Pairing of 4 active spin-½ atoms in shells of a 2:1 oblate trap: quasi-spin bounds

The model keeps five levels at ε = 0, 1, 2, 3, 4 (in model units), with room for Ω = 1, 2, 4, 6, 9 time-reversed pairs. All 4 spin-½ atoms are paired (seniority 0). With p_j pairs in level j, and S₊ = Σ S_j₊ creating a pair in any state,
H = 2 p₂ + 4 p₃ + 6 p₄ + 8 p₅ − G S₊S₋, G = 0.3.
Bound the lowest energy E in this sector.

After allowing for any numerical error, bounds are rounded outwards (lower ones down, upper ones up), and the terms that go into them to the safe side. Gaps come from the printed numbers, unless stated otherwise.

The levels are quasi-spins 1/2, 1, 2, 3, 9/2, with S_j₊S_j₋ = p_j(Ω_j − p_j + 1). The Fermi sea p = (1, 1, 0, 0, 0) gives E ≤ 2 − 0.3·(1·1 + 1·2) = 1.1. The total quasi-spin is ≤ 11, so its Casimir gives S₊S₋ ≤ 2·21 = 42 and E ≥ 2 − 0.3·42 = −10.6. The state φ that attains 42 fills each level to 1/11, and has energy (1/11)·128 − 12.6 ≤ −0.96.

Two-level pieces. Write H as a sum of four pieces, each with one step of the spectrum and a share of G, so that E is at least the sum of their minima. With q pairs above level k, a piece is tridiagonal in q, for two quasi-spins that Perron–Frobenius makes maximal.
k | piece | quasi-spins | q | lowest ≥
1 | 2 q − 0.075 S₊S₋ | 1/2, 21/2 | 1 to 2 | 0.099
2 | 2 q − 0.102 S₊S₋ | 3/2, 19/2 | 0 to 2 | −1.543
3 | 2 q − 0.084 S₊S₋ | 7/2, 15/2 | 0 to 2 | −1.818
4 | 2 q − 0.039 S₊S₋ | 13/2, 9/2 | 0 to 2 | −1.089
Piece 1 has diagonal (0.35, 1) and off-diagonal −0.075·(√40). Shifted by −0.099, its pivots are 0.251, 0.0046 > 0.
Piece 2 has diagonal (−0.408, −0.244, 0.328) and off-diagonal −0.102·(√76, √108). Shifted by 1.543, its pivots are 1.14, 0.602, 0.0056 > 0.
Piece 3 has diagonal (−1.008, 0.152, 1.648) and off-diagonal −0.084·(√180, 14). Shifted by 1.818, its pivots are 0.810, 0.402, 0.026 > 0.
Summing all four, E ≥ −4.36.

Cauchy–Schwarz. With weights w = 0.15, 0.15, 0.2, 0.23, 0.27 of sum 1, S₊S₋ ≤ Σ S_j₊S_j₋/w_j, so H ≥ Σ f_j(p_j) with convex f_j:
f₁ = −(0.3/0.15) p(2 − p), increments −2.00
f₂ = 2 p − (0.3/0.15) p(3 − p), increments −2.00, 2.00
f₃ = 4 p − (0.3/0.2) p(5 − p), increments −2.00, 1.00, 4.00, 7.00
f₄ = 6 p − (0.3/0.23) p(7 − p), increments −1.83, 0.78, 3.39, 6.00, 8.61, 11.22
f₅ = 8 p − (0.3/0.27) p(10 − p), increments −2.00, 0.22, 2.44, 4.67, …, 15.78
The 2 smallest increments end at −2.00 (next: −2.00) and give p = (1, 1, 0, 0, 0), so E ≥ −2 − 2 + 0 + 0 + 0 ≥ −4.00.

Cooper pairs as bosons. Since p_j ≥ S_j₊S_j₋/Ω_j, Cauchy–Schwarz shows that each pair has at least the energy z, for any z < 0 with G Σ Ω_j/(2ε_j − z) ≤ 1. At z = −1.976 that sum is 0.3·(1/1.976 + 2/3.976 + 4/5.976 + 6/7.976 + 9/9.976) < 1, so E ≥ 2·(−1.976) ≥ −3.96.

Barta. No off-diagonal element of H is positive, so E is at least the least local energy Hψ/ψ of any ψ > 0. With the amplitude Π x_j^p_j on each placement of the 2 pairs, Hψ/ψ = Σ 2ε_j p_j − G[2 + (Σ p_j/x_j)(Σ (Ω_j − p_j) x_j)]. For x = 1, 0.604, 0.376, 0.281, 0.225, the five lowest of the 14 fillings p and the highest are
(0, 0, 0, 2, 0): 12 − 0.3·(2 + 7.1175·6.861) ≥ −3.250
(0, 0, 2, 0, 0): 8 − 0.3·(2 + 5.3192·6.671) ≥ −3.246
(1, 0, 1, 0, 0): 4 − 0.3·(2 + 3.6596·6.047) ≥ −3.239
(1, 1, 0, 0, 0): 2 − 0.3·(2 + 2.65563·5.819) ≥ −3.236
(0, 0, 1, 1, 0): 10 − 0.3·(2 + 6.2183·6.766) ≥ −3.222
(0, 1, 0, 0, 1): 10 − 0.3·(2 + 6.1001·6.594) ≥ −2.668
So E ≥ −3.250.

The projected BCS state (S₁₊ + 0.58 S₂₊ + 0.38 S₃₊ + 0.28 S₄₊ + 0.22 S₅₊)²|0⟩/2! has a squared norm of about 4.30, the t² coefficient of (1 + t) (1 + 0.3364 t)² (1 + 0.1444 t)⁴ (1 + 0.0784 t)⁶ (1 + 0.0484 t)⁹. It has ⟨p⟩ ≈ 0.502, 0.441, 0.405, 0.337, 0.315 and, from unrounded values, Σ 2ε_j⟨p_j⟩ ≤ 7.04388 and ⟨S₊S₋⟩ ≥ 33.61186, so E ≤ 7.04388 − 0.3·33.61186 ≤ −3.0396. Barta's least and greatest local energies Hψ/ψ for a converged ψ > 0 (14 components, 10 ms) give −3.0435 ≤ E ≤ −3.0434, with ⟨p⟩ ≈ 0.509, 0.447, 0.401, 0.331, 0.311. That upper bound is a gain of 4.1434 on the sea, of which this projected state misses 0.092%.

The column G = 0.3 gives the gap from each lower bound above to −3.0434, as a share of that gain. The other two use their own gains, and retuned, unrounded bounds.
method | G = 0.075 | G = 0.3 | G = 1.2 | time
Casimir | 2430% | 182% | 25% | <1 ms
two-level pieces | 318% | 32% | 0.85% | 40 ms
Cauchy–Schwarz | 273% | 23% | 6.5% | 40 ms
bosons | 13% | 22% | 6.5% | 0.1 s
Barta | 75% | 5.0% | 0.063% | 30 ms